Temple and Schur bounds for Cr₄V as a 5-site fragment of the face-centred cubic lattice

Sites 1, 2, 3, 5 are Cr³⁺ (s = 3/2); site 4 is V⁴⁺ (s = 1/2). H = Σ J Sᵢ·Sⱼ over 5 bonds (model values, cm⁻¹):
J = 20 on 1–4, 3–4, 4–5
J = 16 on 2–4
J = 11 on 1–3
Bound E(S), the lowest energy of total spin S, and find the ground state's spin.

Bounds are rounded outwards (lower ones down, upper ones up), and the terms of Schur's sum are rounded up. Errors and differences come from the printed numbers.

With S(…) summing spins, H is H₀ = 11 S₁·S₃ + 20 S(1,2,3,5)·S₄ plus V = −4 S₂·S₄. If S(1,3), S(1,3,5) and S(1,2,3,5) have spins a, b and c, H₀ has Kambe's levels ε = 5.5 a(a+1) − 10 c(c+1) + 10 S(S+1) − 48.75. Also −4 S₂·S₄ ≥ −4×(3/2)×(1/2) = −3.

By Weyl, a sector's nth level is at least its nth ε − 3; ρ is this bound for n = 2. Its first Kambe state has ⟨H⟩ = η ≥ E, where each bond of V adds J × projection factors × the dot product of the groups it joins. V's squared elements w to other states follow from 6j symbols, and only nonzero ones are listed. Temple gives E ≥ η − Σw/(ρ − η) if η < ρ. The Schur complement gives E ≥ L if L < ρ and Σ w/(ε − 3 − L) ≤ η − L.

S = 5/2, 21 multiplets: (a, b, c) = (0, 3/2, 3) at ε = −81.25, (1, 3/2, 3) at −70.25, (1, 5/2, 3) at −70.25, (2, 3/2, 3) at −48.25, …
  η = −81.25 − 4×(1/2)×(−2) = −77.25, and ρ = −73.25.
  To (0, 3/2, 2) at −21.25: w = 4²×7/16 = 7
  Temple: E ≥ −77.25 − 7/4 ≥ −79.000.
  Schur: L = −77.3818 works, as 7/53.1318 ≤ 0.13175 ≤ 0.1318.

S = 7/2, 16 multiplets: (a, b, c) = (1, 5/2, 4) at ε = −80.25, (2, 5/2, 4) at −58.25, (2, 7/2, 4) at −58.25, (3, 5/2, 4) at −25.25, …
  η = −80.25 − 4×(3/8)×(−5/2) = −76.5, and ρ = −61.25.
  To (1, 5/2, 3) at −0.25: w = 4²×135/256 = 8.4375
  Temple: E ≥ −76.5 − 8.4375/15.25 ≥ −77.054.
  Schur: L = −76.616 works, as 8.4375/73.366 ≤ 0.1151 ≤ 0.116.

Diagonalization certifies −77.379320 ≤ E(5/2) ≤ −77.379319. Errors from that upper end, relative to η − E ≈ −77.25 + 77.379319 = 0.129319, with Schur and Ritz keeping the lowest Kambe states exactly:
  Weyl: ≥ −84.25 (5313%)
  Temple: ≥ −79.000 (1253%)
  1 to 6 states: ≥ −77.3818 (1.9%), ≤ −77.25 (100%)
  11 states: ≥ −77.379320 (<0.01%), ≤ −77.379319 (<0.01%)

For other spins Weyl gives E(3/2) ≥ −74.25 from (0, 3/2, 2), E(9/2) ≥ −71.25 from (2, 7/2, 5), E(1/2) ≥ −64.25 from (0, 3/2, 1), and no less for the rest. So S = 5/2 is lowest, by between −76.616 + 77.379319 = 0.763319 and −76.5 + 77.37932 = 0.87932 cm⁻¹.